A Delsarte–Yudin test of the axes through an eigenspace embedding of the dual polar graph of Sp(6, 2) as a ground state of exp(−r²) on ℝP¹⁴

N = 135 undirected axes in ℝ¹⁵ act as classical particles. Two at an angle θ have the distance r = sin θ. The energy E sums exp(−r²) over all 9045 pairs, and E₀ is its minimum. The candidate is the axes through the vertices of the dual polar graph of Sp(6, 2), which is distance-regular with intersection array {14, 12, 8; 1, 3, 7}, projected on the eigenspace −7 of its adjacency matrix and normalized.

Bounds are rounded outwards (lower ones down, upper ones up). Unlike other decimals, differences from a bound (also as percentages) use its printed value.

A vertex has 14, 56, 64 others at graph distances 1, 2, 3. The eigenvalue equation for the inner products t_i at distance i reads 14t₁ = −7, 1 + t₁ + 12t₂ = −7t₁, 3t₁ + 3t₂ + 8t₃ = −7t₂, so they are −1/2, 1/4, −1/8. Their squares sum to 9 over all vertices, which confirms the dimension 135/9 = 15. For axes these inner products are squared.

With t = cos²θ, a pair has f(t) = exp(t − 1). The zonal polynomials of ℝP¹⁴ are P₁ = (15t − 1)/14, P₂ = (323t² − 102t + 3)/224, P₃ = (3059t³ − 1995t² + 285t − 5)/1344, P₄ = (3105t⁴ − 3220t³ + 966t² − 84t + 1)/768, P₅ = (310155t⁵ − 450225t⁴ + 217350t³ − 40250t² + 2415t − 21)/39424, … Decimals are calculated from unrounded values, and then rounded.
t | partners n | f | P₁ | P₂ | P₃ | P₄ | P₅
1/64 | 64 | 0.3736727 | −7/128 | 869/131072 | −0.00076061 | −0.00011557 | 0.00019557
1/16 | 56 | 0.3916056 | −1/224 | −541/57344 | 7873/1835008 | −0.0015824 | 0.00048703
1/4 | 14 | 0.4723666 | 11/56 | −37/3584 | −227/28672 | 187/65536 | 7591/40370176
So E/N = ½ Σ n f = 26.22905. The candidate's structure factors S_k = 1 + Σ n P_k are S₁ = 0, S₂ = 1539/2048, S₃ = 283311/262144, S₄ = 0.94393, S₅ = 1.0424, so it's a 1-design. Any configuration's S_k are sums of squares, and for h = Σ c_k P_k,
2E/N = 135c₀ − h(1) + Σ n (f − h) + Σ_(k≥1) c_k S_k.
A bound needs h ≤ f and c₁, c₂, … ≥ 0.

Interpolating f at its own 1/64, 1/64, 1/16, 1/16, 1/4, 1/4 gives Newton coefficients 0.3736727, 0.3736727, 0.1897902, 0.06375918, 0.01663632, 0.003422511, and h = 0.3947757 + 0.4047397 P₁ + 0.1596391 P₂ + 0.03509837 P₃ + 0.004999812 P₄ + 0.0004350376 P₅. It proves E₀/N ≥ 26.1475, and misses the candidate by (c₂S₂ + c₃S₃ + c₄S₄ + c₅S₅)/2 ≈ 0.082.

In an ideal 2-design, the 134 partners would have Σt = 8, Σt² = 10/17. Radau quadrature puts them at 0 and the root of 68t − 5, with weights 25.2, 108.8. The divided differences of f at 0, 5/68, 5/68 are
order 0: 0.3678794, 0.3959487, 0.3959487
order 1: 0.3817421, 0.3959487
order 2: 0.1932099
Newton's products expand as
t = 1/15 + (14/15) P₁
t(t − 5/68) = 7/1020 + (2191/9690) P₁ + (224/323) P₂
So h = 0.3946549 + 0.3999792 P₁ + 0.1339908 P₂. The slack f − h = t(t − 5/68)² f⁽³⁾(ξ)/6 is nonnegative, like every derivative of f. Hence E₀/N ≥ (135c₀ − h(1))/2 ≈ (135 × 0.3946549 − 0.9286249)/2, and
26.1748 ≤ E₀/N ≤ 26.2291.

These bounds differ by 0.0543, which is 25% of the 0.221 saved over random positions. Of the slack, 0.2% comes from t = 1/64, under 0.1% from t = 1/16, 6.8% from t = 1/4 and 93.0% from S₂. The candidate is not a ground state: numerical descent reaches a verified E/N ≤ 26.1826, which is below the candidate's E/N by 0.0465, or 86% of the gap. So 26.1748 ≤ E₀/N ≤ 26.1826.

Lower degrees give 26.164 (degree 1, contacts at 0.06).